Heat-bath dynamics of sequences of 4 letters with forbidden neighbours

Each site of an infinite chain holds one of a, b, c, d. There may be no string bb, cc or dd. A configuration's weight has a factor 2 for each b, 2 for each c and 2 for each d. At rate 1 each site is redrawn given all the others. Bound the generator's gap Δ in equilibrium.

All bounds are rounded outwards (lower ones down, upper ones up). The percentage width comes from the printed bounds, as does the percentage after “at least”, which is rounded down.

Minus the generator is H = Σhᵢ, with projectors hᵢ = 1 − (conditional average over site i). In each context, with a dot for that site, the odds of a:b:c:d are
1:2:2:2 in a·a
1:0:2:2 in a·b b·a b·b
1:2:0:2 in a·c c·a c·c
1:2:2:0 in a·d d·a d·d
1:0:0:2 in b·c c·b
1:0:2:0 in b·d d·b
1:2:0:0 in c·d d·c
The moves connect all fillings of 2 or more sites, so only constants are invariant.

Path coupling gives Δ ≥ κ if a one-site difference between two copies always heals faster, by κ, than it spreads. The same update rule extends to forbidden configurations, so the copies may pass through those. The difference heals at rate 1, and spreads at the total variation by which it shifts a neighbour's law. When the site beyond is a, b, c, d, that is:
difference | either side | worst total
a/b | 2/7, 0, 2/5, 2/5 | 4/5
a/c | 2/7, 2/5, 0, 2/5 | 4/5
a/d | 2/7, 2/5, 2/5, 0 | 4/5
b/c | 2/5, 2/5, 2/5, 2/3 | 4/3
b/d | 2/5, 2/5, 2/3, 2/5 | 4/3
c/d | 2/5, 2/3, 2/5, 2/5 | 4/3
So κ = 1 − 4/3 = −1/3, which fails.

H² is H plus anticommutators, and only nearby ones can be negative. They obey {hᵢ,hⱼ} ≥ −c(hᵢ + hⱼ), with c the largest canonical correlation below 1 between the two sites, given the rest. The leading cases, one for each nonzero value:
context | joint weights | c²
a··a | [[1,2,2,2], [2,0,4,4], [2,4,0,4], [2,4,4,0]] | (1225x − 4)(25x − 4)² = 0, x = 4/25
a··b | [[1,0,2,2], [2,0,4,4], [2,0,0,4], [2,0,4,0]] | (175x − 4)(15x − 4) = 0, x = 4/15
b··b | [[1,0,2,2], [0,0,0,0], [2,0,0,4], [2,0,4,0]] | (225x − 4)(9x − 4) = 0, x = 4/9
So c ≤ 2/3: H² ≥ (1 − 2c)H has coefficient −1/3 and fails.

The transfer matrix on a, b, c, d is [[1,2,2,2], [1,0,2,2], [1,2,0,2], [1,2,2,0]]. From (x + 2)²(x² − 5x − 2) = 0 its top eigenvalue is (5 + √33)/2, with left vector (1, 1.457, 1.457, 1.457) and right (1, 0.7287, 0.7287, 0.7287). Unrounded, these give P(aa) = 0.0445, P(ab) = 0.0648, P(ac) = 0.0648, P(ad) = 0.0648, P(ba) = 0.0648, P(bc) = 0.0944, P(bd) = 0.0944, P(ca) = 0.0648, P(cb) = 0.0944, P(cd) = 0.0944, P(da) = 0.0648, P(db) = 0.0944, P(dc) = 0.0944, which add up to 1 before rounding.

Upper bounds. A test function Σₓe^(ikx)uₓ gives Δ ≤ f/S, its Dirichlet form over its variance, per site. Below, [w] is 1 where the string w occurs and 0 elsewhere. For u = [b] at k = π, f sums probability × rate × |change|² over one direction of each move that contributes: a(b→a)a 0.0166 × 1/7 × 1; a(b→a)c 0.0241 × 1/5 × 1; a(b→a)d 0.0241 × 1/5 × 1; a(c→b)a 0.0166 × 2/7 × 1; a(c→b)d 0.0241 × 2/5 × 1; a(d→b)a 0.0166 × 2/7 × 1; a(d→b)c 0.0241 × 2/5 × 1; c(b→a)a 0.0241 × 1/5 × 1; c(b→a)c 0.0352 × 1/5 × 1; c(b→a)d 0.0352 × 1/3 × 1; c(d→b)a 0.0241 × 2/5 × 1; c(d→b)c 0.0352 × 2/5 × 1; d(b→a)a 0.0241 × 1/5 × 1; d(b→a)c 0.0352 × 1/3 × 1; d(b→a)d 0.0352 × 1/5 × 1; d(c→b)a 0.0241 × 2/5 × 1; d(c→b)d 0.0352 × 2/5 × 1. S is the Fourier sum of the covariances at all distances, and both come from unrounded values. The best few distinct bounds from each length of string, with k the best multiple of π/2 or π/3 for each u:
u | mean | covariance at distance 0, 1, … | k | S | f | Δ ≤
[a] | 0.239 | 0.182, −0.0126, 0.000873 | π | 0.2089 | 0.1775 | 0.850
[b] | 0.254 | 0.189, −0.0644, 0.0235 | π | 0.3930 | 0.1354 | 0.345
[a] − [b] | −0.0148 | 0.492, −0.0854, 0.0250 | π | 0.741 | 0.431 | 0.582
[b] − [c] | 0 | 0.507, −0.189, 0.0703 | π | 1.11 | 0.347 | 0.313
[ab] | 0.0648 | 0.0606, −0.00420, 0.000291 | π | 0.0696 | 0.0879 | 1.27
[bc] | 0.0944 | 0.0855, −0.00892, 0.00417 | π | 0.1169 | 0.09459 | 0.810
Optimizing u on 2, 3, 4, 5 sites (9, 30, 99, 327 parameters, 0.4 s) gives Δ ≤ 0.313, 0.2945, 0.2934, 0.2932 at k = π.

Lower bounds. Let εₘ be the least nonzero level of m consecutive terms with the worst fixed boundary. Terms more than 1 apart commute, so their products are ≥ 0, and ‖h‖ ≤ 1. Squaring the block and adding its translates, as Knabe did, then gives Δ ≥ (mεₘ − 1)/(m − 1). Gosset and Mozgunov's weights j(m + 1 − j) on the terms give (25/21)(ε₄ − 1/5) at m = 4. A semidefinite program also finds a γ for which H² − γH splits into positive m-term pieces and positive distant products, so Δ ≥ γ.
m | largest matrix | εₘ ≥ | that boundary | Knabe | Gosset–Mozgunov | unknowns in the program | γ | seconds
2 | 13 | 1/3 | b…b | none | none | 39 | fails (≈ −0.059) | 0.04
3 | 43 | 0.3562 | b…c | 0.0343 | 0.0780 | 579 | 0.258 | 0.3
4 | 142 | 0.3242 | b…b | 0.0989 | 0.147 | 6846 | 0.2897 | 39

So 0.2897 ≤ Δ ≤ 0.2932, a width of 1.2% of the upper bound. The level ε₄ exceeds Δ by at least 10%.